Which solvable potential comes closest to a string-breaking potential for bottom–charm mesons?

In the continuum in three dimensions, H = −0.4∇² + V(r), in GeV and GeV⁻¹, for a reduced mass of 1.25, with V(r) = −0.5/r + 4(1 − e^(−0.05r)). With n radial nodes, bound the levels (n = 1, ℓ = 0), (n = 0, ℓ = 2), (n = 1, ℓ = 1) and (n = 2, ℓ = 0) by pointwise comparison with solvable potentials. Errors, in brackets, are relative to the binding energy below V(∞) = 4.

Bounds are rounded outwards (lower ones down, upper ones up). Errors and the gap come from the printed numbers.

Let U be V plus the centrifugal term. If U − W ≥ c everywhere, min–max puts each level above c plus W's level, and U − W ≤ c puts it below. Each c is proved in interval arithmetic, for rounded parameters. Only some of the forms tried are listed. On each side the last is the best, leaving aside any that barely improves on a simpler one. Errors are measured from the middle of the node count's interval.

For n = 1, ℓ = 0, U = −0.5/r + 4(1 − e^(−0.05r)), and a validated node count gives 0.7257 < E < 0.7258.
- The Coulomb form, W = 0.4[s(s − 1)/r² − b/r], has the level 0.4[−b²/(2n + 2s)²]. With s = 1 and b = 3.54: W = −1.416/r and U − W ≥ 0.832, tightest at r ≈ 2.3. Adding 0.4[−(3.54/4)²] ≈ −0.313 gives E ≥ 0.51 (6.6%).
- The Pöschl–Teller form, W = 0.4[α²s(s − 1)/sinh²(αr) − α²b(b + 1) sech²(αr)], has the level 0.4[−α²(b − s − 2n)²] if b > s + 2n. With α = 0.42, s = 0.68 and b = 4.09: W = −0.015353856/sinh²(0.42r) − 1.468925136 sech²(0.42r) and U − W ≥ 0.7829, tightest at r ≈ 0.35 and 3.6. Adding 0.4[−(0.42·1.41)²] ≈ −0.1403 gives E ≥ 0.642 (2.6%).
- From below, the search found no gain from moving s away from 1 in the Coulomb form.
- Kratzer, with s = 11.1 and b = 64.4: W = 44.844/r² − 25.76/r and U − W ≤ 4.238, tightest at r ≈ 4.0 and 79. Adding 0.4[−(64.4/24.2)²] ≈ −2.833 gives E ≤ 1.41 (21%).
- The oscillator form, W = 0.4[s(s − 1)/r² + b²r²], has the level 0.4[b(4n + 2s + 1)]. With s = 1 and b = 0.267: W = 0.0285156r² and U − W ≤ 0.151, tightest at r ≈ 3.6. Adding 0.4[0.267·7] ≈ 0.748 gives E ≤ 0.90 (5.3%).
- The trigonometric Rosen–Morse form, W = 0.4[s(s − 1)α²/sin²(αr) − bα cot(αr)], has the level 0.4[−b²/(2n + 2s)² + α²(n + s)²] inside a wall at π/α. With α = 0.44, s = 1.22 and b = 2.33: W = 0.020784896/sin²(0.44r) − 0.41008 cot(0.44r) and U − W ≤ 0.5002, tightest at r ≈ 0.55 and 4.1. Adding 0.4[0.9768² − (2.33/4.44)²] ≈ 0.2715 gives E ≤ 0.772 (1.4%).
- From above, the search found no gain from moving s away from 1 in the oscillator form.
The gap is 4.0%. This is how far the two best curves lie from U:
r | 0.41 | 1.2 | 3.4 | 4.5 | 5.8
probability inside r | 2% | 15% | 51% | 85% | 98%
Pöschl–Teller, below | 0.018 | 0.240 | 0.001 | 0.042 | 0.183
trigonometric Rosen–Morse, above | 0.036 | 0.063 | 0.012 | 0.008 | 0.260

For n = 0, ℓ = 2, U = −0.5/r + 4(1 − e^(−0.05r)) + 2.4/r², and a validated node count gives 0.85098 < E < 0.85099.
- Coulomb, with s = 3 and b = 5.66: W = 2.4/r² − 2.264/r and U − W ≥ 1.1426, tightest at r ≈ 3.2. Adding 0.4[−(5.66/6)²] ≈ −0.3560 gives E ≥ 0.786 (2.1%).
- Pöschl–Teller, with α = 0.19, s = 2.64 and b = 8.73: W = 0.062519424/sinh²(0.19r) − 1.226575476 sech²(0.19r) and U − W ≥ 1.38226, tightest at r ≈ 2.2 and 4.4. Adding 0.4[−(0.19·6.09)²] ≈ −0.53555 gives E ≥ 0.8467 (0.14%).
- Oscillator, with s = 3 and b = 0.267: W = 2.4/r² + 0.0285156r² and U − W ≤ 0.1505, tightest at r ≈ 3.6. Adding 0.4[0.267·7] ≈ 0.7476 gives E ≤ 0.899 (1.5%).
- Pöschl–Teller, with α = 0.092, s = 3 and b = 33.4: W = 0.0203136/sinh²(0.092r) − 3.889918976 sech²(0.092r) and U − W ≤ 4.0193, tightest at r ≈ 3.6. Adding 0.4[−(0.092·30.4)²] ≈ −3.1288 gives E ≤ 0.891 (1.3%).
- Trigonometric Rosen–Morse, with α = 0.27, s = 3.66 and b = 5.94: W = 0.283890096/sin²(0.27r) − 0.64152 cot(0.27r) and U − W ≤ 0.72899, tightest at r ≈ 2.3 and 4.4. Adding 0.4[0.9882² − (5.94/7.32)²] ≈ 0.12722 gives E ≤ 0.8563 (0.17%).

For n = 1, ℓ = 1, U = −0.5/r + 4(1 − e^(−0.05r)) + 0.8/r², and a validated node count gives 0.9755 < E < 0.9756.
- Coulomb, with s = 2 and b = 5.6: W = 0.8/r² − 2.24/r and U − W ≥ 1.135, tightest at r ≈ 3.2. Adding 0.4[−(5.6/6)²] ≈ −0.348 gives E ≥ 0.78 (6.5%).
- Pöschl–Teller, with α = 0.2, s = 1.62 and b = 8.71: W = 0.0160704/sinh²(0.2r) − 1.3531856 sech²(0.2r) and U − W ≥ 1.373, tightest at r ≈ 1.3 and 5.2. Adding 0.4[−(0.2·5.09)²] ≈ −0.4145 gives E ≥ 0.958 (0.58%).
- Oscillator, with s = 2 and b = 0.227: W = 0.8/r² + 0.0206116r² and U − W ≤ 0.278, tightest at r ≈ 4.5. Adding 0.4[0.227·9] ≈ 0.817 gives E ≤ 1.10 (4.1%).
- Pöschl–Teller, with α = 0.083, s = 2 and b = 36.6: W = 0.0055112/sinh²(0.083r) − 3.792146496 sech²(0.083r) and U − W ≤ 4.007, tightest at r ≈ 4.3 and ∞. Adding 0.4[−(0.083·32.6)²] ≈ −2.929 gives E ≤ 1.08 (3.5%).
- Trigonometric Rosen–Morse, with α = 0.29, s = 2.59 and b = 4.86: W = 0.138532884/sin²(0.29r) − 0.56376 cot(0.29r) and U − W ≤ 0.7457, tightest at r ≈ 1.4 and 5.3. Adding 0.4[1.0411² − (4.86/7.18)²] ≈ 0.2503 gives E ≤ 0.996 (0.68%).

For n = 2, ℓ = 0, U = −0.5/r + 4(1 − e^(−0.05r)), and a validated node count gives 1.0853 < E < 1.0854.
- Coulomb, with s = 1 and b = 5.62: W = −2.248/r and U − W ≥ 1.137, tightest at r ≈ 3.2. Adding 0.4[−(5.62/6)²] ≈ −0.351 gives E ≥ 0.78 (10%).
- Pöschl–Teller, with α = 0.29, s = 0.65 and b = 6.78: W = −0.0076531/sinh²(0.29r) − 1.774456176 sech²(0.29r) and U − W ≥ 1.137, tightest at r ≈ 0.36 and 5.1. Adding 0.4[−(0.29·2.13)²] ≈ −0.153 gives E ≥ 0.98 (3.6%).
- Oscillator, with s = 1 and b = 0.203: W = 0.0164836r² and U − W ≤ 0.374, tightest at r ≈ 5.2. Adding 0.4[0.203·11] ≈ 0.893 gives E ≤ 1.27 (6.3%).
- Pöschl–Teller, with α = 0.075, s = 1 and b = 40: W = −3.69 sech²(0.075r) and U − W ≤ 4.002, tightest at r ≈ 5.1 and ∞. Adding 0.4[−(0.075·35)²] ≈ −2.756 gives E ≤ 1.25 (5.6%).
- Trigonometric Rosen–Morse, with α = 0.32, s = 1.49 and b = 3.45: W = 0.029904896/sin²(0.32r) − 0.4416 cot(0.32r) and U − W ≤ 0.7591, tightest at r ≈ 0.73 and 5.9. Adding 0.4[1.1168² − (3.45/6.98)²] ≈ 0.4012 gives E ≤ 1.161 (2.6%).

By these comparisons, the step from (n = 1, ℓ = 0) up to (n = 0, ℓ = 2) is between 0.07 and 0.22, which proves their order.